Weighted clusters for a compass-type model on the J₁–J₂ pyrochlore lattice, K = (−1, −0.6)

Spins 1/2 with Pauli matrices σ = (X, Y, Z) sit on the infinite J₁–J₂ pyrochlore lattice. Its 3D cell has four sites (A1 to A4), and A3(0,0,−1) is A3 shifted by (0,0,−1) cells. Each cell's 36 bonds form two symmetry classes:
class 1, K₁ = −1: x-bonds A1–A2, A1–A3(0,0,−1), A1–A4(0,1,0), A2–A3(0,0,−1), A2–A4(0,1,0), A3–A4(0,1,1); y-bonds A1–A2(−1,0,0), A1–A3, A1–A4, A2–A3(1,0,0), A2–A4(1,0,0), A3–A4 (first neighbours, making a connected net)
class 2, K₂ = −0.6: z-bonds A1–A2(0,−1,0), A1–A2(0,0,1), A1–A2(−1,1,0), A1–A2(−1,0,−1), A1–A3(1,0,0), A1–A3(0,1,0), A1–A3(−1,0,−1), A1–A3(0,−1,−1), A1–A4(1,0,0), A1–A4(0,0,−1), A1–A4(−1,1,0), A1–A4(0,1,1), A2–A3, A2–A3(0,1,0), A2–A3(1,0,−1), A2–A3(1,−1,−1), A2–A4, A2–A4(0,0,−1), A2–A4(1,1,0), A2–A4(1,1,1), A3–A4(0,1,0), A3–A4(0,0,1), A3–A4(−1,1,0), A3–A4(1,0,1) (second neighbours, making a connected net)
H = Σ K σᵞᵢσᵞⱼ counts each bond once. Here γ is the bond's own axis. Bound the ground-state energy per site, e.

Bounds are rounded outwards (lower ones down, upper ones up). Unless stated otherwise, gaps and percentages come from the printed numbers.

Let k₁, k₂ be the means of ⟨σᵞσᵞ⟩ over each class. Then e = −3k₁ − 3.6 k₂. A symmetry that permutes the bonds' axes permutes X, Y and Z with them, by a rotation that includes time reversal if the permutation is odd. A site's half of its bonds splits by axis into anticommuting sums, with norms (1.5, 1.5, 3.6) at A1. Their squares add, so e ≥ −√(1.5² + 1.5² + 3.6²) ≥ −4.1786.

Any state bounds e from above. These repeat a unit along the given cell vectors, perhaps with commuting or disjoint gates on top, so that interval arithmetic can evaluate them on the infinite lattice.
optimized unit | repeated by | e ≤
four unentangled spins | (1,0,0) (0,1,0) (0,0,1) | −3.6 + 10⁻⁶
four spins with 36 commuting gates exp(−iθSᶻSᶻ), one a bond, in local axes | (1,0,0) (0,1,0) (0,0,1) | −3.7188
one 16-site cluster | (1,0,2) (1,0,0) (1,−2,0) | −3.6742
one 16-site cluster joined by four 4-site gates | (1,0,2) (1,0,0) (1,−2,0) | −3.7165

For Anderson's cluster bound, spread one cell's total couplings, −12 for k₁ and −14.4 for k₂, over the matching terms in a cluster, to make an operator W. Averaged over its symmetry copies, ⟨W⟩ = 4e in the ground state, so e ≥ λ/4 for its lowest eigenvalue λ. The weights can be tuned, and other terms added with weights that cancel over equivalent places, since neither changes that average. These are six of 50 clusters tried with tuned weights, each the best trade-off of bound and simplicity in its size range, except III, picked as a weaker contrast:
I, a triangle with two of its 33 neighbours: A1, A2, A4, A2(0,−1,0), A4(1,0,0)
II, a triangle with four of its 33 neighbours: A1, A2, A4, A2(−1,0,0), A4(0,1,0), A2(0,−1,0), A4(1,0,0)
III, A1 with six of its 18 neighbours: A1, A2, A3, A4, A2(−1,0,0), A3(0,0,−1), A4(0,1,0)
IV, a triangle with six of its 33 neighbours: A1, A2, A4, A3, A3(0,0,−1), A2(−1,0,0), A4(0,1,0), A2(0,−1,0), A4(1,0,0)
V, a square with seven of its 43 neighbours: A1, A2, A1(0,1,0), A2(−1,1,0), A4(0,1,0), A3(0,1,0), A3(0,0,−1), A1(1,0,0), A2(−1,0,0), A2(0,1,0), A1(−1,1,0)
VI, a square with nine of its 43 neighbours: A1, A2, A1(0,1,0), A2(−1,1,0), A4(0,1,0), A3(0,1,0), A3(0,0,−1), A4(1,1,0), A4(−1,1,0), A1(1,0,0), A2(−1,0,0), A2(0,1,0), A1(−1,1,0)

The table has certified lower bounds on e, with the number of free weights in brackets. The gap is from a row's best bound to the best trial state's energy, relative to that energy's magnitude, 3.7188.
cluster | sites | bonds by class | equal weights | tuned weights | added pair terms | added four-site terms | gap | seconds
I | 5 | 4+4 | −4.0177 | −3.9702 (3) | −3.9685 (9) | −3.9685 (28) | 6.7% | 0.2
II | 7 | 8+5 | −4.0602 | −3.8322 (6) | −3.8320 (21) | −3.8174 (106) | 2.7% | 1
III | 7 | 12+6 | −3.9331 | −3.9165 (1) | −3.7940 (3) | −3.7878 (6) | 1.9% | 0.3
IV | 9 | 14+11 | −3.8968 | −3.7658 (12) | −3.7356 (41) | not run | 0.45% | 4
V | 11 | 16+16 | −3.8905 | −3.7558 (8) | −3.7297 (29) | not run | 0.29% | 8
VI | 13 | 20+20 | −3.8327 | −3.7470 (10) | −3.7259 (43)* | not run | 0.19% | 98
A * marks a search that stopped early. On VI, tuned weights close 75% of the gap from −3.8327 and added pair terms 19%.

Number the sites of V from 1 to 11. Each row's terms share its weight evenly.
for | terms | equal weight | mean in a ground state of that W | tuned weight
k₁ | 1–2, 3–4 | −1.5 | 0.335 | 0.2
k₁ | 1–5, 2–5, 3–5, 4–5 | −3 | 0.224 | −8.1
k₁ | 1–7, 2–7, 3–6, 4–6 | −3 | 0.251 | 0.6
k₁ | 1–9, 2–8, 3–10, 4–11 | −3 | 0.164 | −0.8
k₁ | 5–6, 5–7 | −1.5 | 0.181 | −3.9
k₂ | 1–4, 2–3 | −1.8 | 0.820 | −0.8
k₂ | 1–6, 2–6, 3–7, 4–7 | −3.6 | 0.856 | −0.1
k₂ | 5–8, 5–9, 5–10, 5–11 | −3.6 | 0.896 | −20.7
k₂ | 6–10, 6–11, 7–8, 7–9 | −3.6 | 0.928 | 0
k₂ | 8–10, 9–11 | −1.8 | 0.972 | 7.2
Equal weights let k₂ be 0.820 on 1–4 but 0.972 on the equivalent 8–10. Tuning gives these two terms the weights −0.40 and 3.6, and both means become 0.939 in a mixture of the tuned W's lowest states. With these rounded weights, interval Cholesky factorization proves W ≥ −15.0245, so e ≥ −3.7562. The table's −3.7558 comes from a separate certificate, with the weights tuned to seven decimals.

That optimum still tells apart operators that the lattice makes equivalent. Added terms equalize the sets (a), (b) and (c) in turn, each the best of up to four tried, using ten of the 21 further free weights.
set | added terms | mean just before its turn | weight
(a) | Z₁Z₂, Z₃Z₄ | 0.942 | 1.84
(a) | Z₁Z₅, Z₂Z₅, Z₃Z₅, Z₄Z₅ | 0.918 | −9.6
(a) | Z₁Z₇, Z₂Z₇, Z₃Z₆, Z₄Z₆ | 0.947 | 1.35
(a) | Z₁Z₉, Z₃Z₁₀, Z₂Z₈, Z₄Z₁₁ | 0.946 | 6.97
(a) | Z₅Z₆, Z₅Z₇ | 0.927 | −0.56
(b) | X₃X₄, Y₁Y₂ | −0.082 | 0.36
(b) | X₃X₅, X₄X₅, Y₁Y₅, Y₂Y₅ | −0.087 | −1
(b) | X₃X₆, X₄X₆, Y₁Y₇, Y₂Y₇ | −0.069 | 0.47
(b) | X₁X₉, X₂X₈, Y₃Y₁₀, Y₄Y₁₁ | −0.073 | 0.3
(b) | X₅X₆, Y₅Y₇ | −0.080 | −0.13
(c) | Z₁Z₃, Z₂Z₄ | 0.932 | −1.38
(c) | Z₁Z₈, Z₄Z₁₀, Z₂Z₉, Z₃Z₁₁ | 0.946 | 1.36
(c) | Z₆Z₇ | 0.938 | 0.02
The ten earlier weights are now 0.18, −7.57, 0.67, −1.27, −4.01, −1.5, −1.4, −14.24, 0.42, 2.32. With this rounding, W ≥ −14.9247, so e ≥ −3.7312, a gain of 0.025. With unrounded weights, the three steps bring 81%, 10% and 9% of the gain. The table's −3.7297 comes from a separate certificate, with all 29 free weights tuned to seven decimals.

The best lower bound is the table's entry for VI with added pair terms, whose certificate isn't printed. So −3.7259 ≤ e ≤ −3.7188, which is 0.1188 to 0.1259 below the unentangled state's −3.6.
uncertified mean | optimum of cluster VI | best trial state | difference × coefficient in e
k₁ | 0.0960 | 0.0840 | 0.0360
k₂ | 0.9547 | 0.9630 | −0.0299
The last column adds up to 0.0061, which differs from cluster VI's gap of 0.0071 as its optimum's means are only approximate.

Retuning cluster V, without added terms, at other values of K₂ gives these bounds, beside its uncertified means:
K₂ | e ≥ | k₁ | k₂
−1.2 | −7.2635 | 0.05 | 0.99
−1 | −6.0794 | 0.06 | 0.98
−0.8 | −4.9056 | 0.08 | 0.97
−0.4 | −2.6836 | 0.24 | 0.82
−0.2 | −1.9546 | 0.52 | 0.33
0.2 | −1.8973 | 0.57 | −0.15
Used as a trial state at another K₂, the original ground state has energy e + (6k₂)(K₂ + 0.6), which can't be below that row's bound. Since e ≤ −3.7188, K₂ = −0.4 gives k₂ ≥ (−2.6836 + 3.7188)/1.2 ≥ 0.862 and K₂ = −1 gives k₂ ≤ (−6.0794 + 3.7188)/(−2.4) ≤ 0.984.